A one-dimensional cluster A₆B with contact forces

The real line holds six bosons A of mass 1 and one particle B of mass 1. H = Σpᵢ²/2mᵢ + Σgᵢⱼδ(xᵢ − xⱼ) over 21 pairs (ħ = 1), where g(AA) = −3 and g(AB) = −4. Is A₆B stable, and where is the bottom E of its spectrum?

Decimal bounds, including those on the margin of stability, are rounded outwards (lower ones down, upper ones up). Percentages come from the printed bounds.

A pair of reduced mass μ has the cusp exp(−κ|x|), with κ = −μg: κ(AA) = 3 × 1/2 = 3/2 and κ(AB) = 4 × 1/2 = 2. So A₂ is bound at −½ × 3/2 × 3 = −9/4 and AB is bound at −½ × 2 × 4 = −4.

Hall–Post: the internal kinetic energy is the sum of the pairs' relative ones with weights (mᵢ + mⱼ)/7, and each weight divides that pair's energy. That gives E ≥ −15 × (9/4)/(2/7) − 6 × 4/(2/7) = −1617/8 = −202.1250.

Barta: E is at least the least Hψ/ψ of any positive ψ. The product ψ of the 21 cusps cancels every δ, and decays in each gap at the rate a = Σκ of the pairs spanning it. With vᵢ = −∂ᵢ ln ψ/mᵢ, the four orderings up to reflection have
ordering | a | v | Hψ/ψ = −Σ½mv² | probability, rounded to sum to 1
AAAAAAB | 19/2, 16, 39/2, 20, 35/2, 12 | −19/2, −13/2, −7/2, −1/2, 5/2, 11/2, 12 | −361/8 − 169/8 − 49/8 − 1/8 − 25/8 − 121/8 − 72 = −651/4 | 0.2297
AAAAABA | 19/2, 16, 39/2, 20, 35/2, 19/2 | −19/2, −13/2, −7/2, −1/2, 5/2, 8, 19/2 | −361/8 − 169/8 − 49/8 − 1/8 − 25/8 − 32 − 361/8 = −611/4 | 0.2902
AAAABAA | 19/2, 16, 39/2, 20, 16, 19/2 | −19/2, −13/2, −7/2, −1/2, 4, 13/2, 19/2 | −361/8 − 169/8 − 49/8 − 1/8 − 8 − 169/8 − 361/8 = −587/4 | 0.3174
AAABAAA | 19/2, 16, 39/2, 39/2, 16, 19/2 | −19/2, −13/2, −7/2, 0, 7/2, 13/2, 19/2 | −361/8 − 169/8 − 49/8 − 49/8 − 169/8 − 361/8 = −579/4 | 0.1627
The least value, in AAAAAAB, proves E ≥ −651/4 = −162.7500. The probabilities go as 1/Πa, halved for AAABAAA with no separate mirror image, and averaging with their unrounded values gives E ≤ −6681/44 ≤ −151.8409.

The v need not be a gradient. Squaring ∂ᵢ + mᵢvᵢ proves E ≥ −max Σ½mv² whenever the separation speeds of two neighbours, before and after their exchange, add up to at least −2g: 6 for AA and 8 for AB. The optimum rounds to this, with v reversed and negated in mirror images.
ordering | v | Σ½mv²
AAAAAAB | −9.37, −6.37, −3.37, −0.37, 2.63, 5.63, 11.21 | 152.07275
AAAAABA | −9.47, −6.47, −3.47, −0.47, 2.53, 7.48, 9.9 | 152.08245
AAAABAA | −9.58, −6.58, −3.58, −0.58, 3.74, 6.79, 9.79 | 152.0807
AAABAAA | −9.68, −6.68, −3.68, 0, 3.68, 6.68, 9.68 | 151.8672
In AAAABAA, for instance, AA has 2 × 3 = 6, AB has 4.32 + 3.68 = 8 with AAABAAA and BA has 3.05 + 4.95 = 8 with AAAAABA. Hence E ≥ −152.08245.

For an upper bound, let the rate in a gap depend freely on the two groups that it separates: a = 9.6 for A–A₅B, 11.4 for B–A₆, 16.1 for A₂–A₄B, 17.2 for AB–A₅, 19.6 for A₃–A₃B and 20 for A₂B–A₄.
ordering | probability | v | Σ½mv² | contacts Σga
AAAAAAB | 0.2437 | −9.6, −6.5, −3.5, −0.4, 2.8, 5.8, 11.4 | 159.1 | −28.8 − 48.3 − 58.8 − 60 − 51.6 − 45.6 = −293.1
AAAAABA | 0.2894 | −9.6, −6.5, −3.5, −0.4, 2.8, 7.6, 9.6 | 152.3 | −28.8 − 48.3 − 58.8 − 60 − 68.8 − 38.4 = −303.1
AAAABAA | 0.3092 | −9.6, −6.5, −3.5, −0.4, 3.9, 6.5, 9.6 | 148.2 | −28.8 − 48.3 − 58.8 − 80 − 64.4 − 28.8 = −309.1
AAABAAA | 0.1577 | −9.6, −6.5, −3.5, 0, 3.5, 6.5, 9.6 | 146.7 | −28.8 − 48.3 − 78.4 − 78.4 − 48.3 − 28.8 = −311
The unrounded entries give E ≤ −151.9535, and sums of 3, 8 and 24 such functions, which lack in–out correlation between identical particles, give −151.9637, −151.9685 and −151.9713 (0.95 s).

Against E ≤ −151.9713, relative gaps are 33% for Hall–Post, 7.1% for Barta and 0.049% for the unrounded v, whose bound is −152.0465 (20 ms). Uncertified, the optimum's multipliers (and the trial state) give probability 0.303 (0.308) to AAAABAA, 0.289 (0.290) to AAAAABA and 0.255 (0.246) to AAAAAAB, the trial state's three likeliest orderings, while ⟨δ⟩ is 4.26 (4.27) for AA and 4.68 (4.65) for AB.

The same bound on the fragments gives thresholds of at least −97.8707 for A + A₅B, −315/4 for B + A₆, at least −60.4778 for A₂ + A₄B, −49 for AB + A₅, at least −39.8678 for A₃ + A₃B and at least −36.0414 for A₂B + A₄. So A₆B is stable, by at least 54.1006, or about 36% of |E|.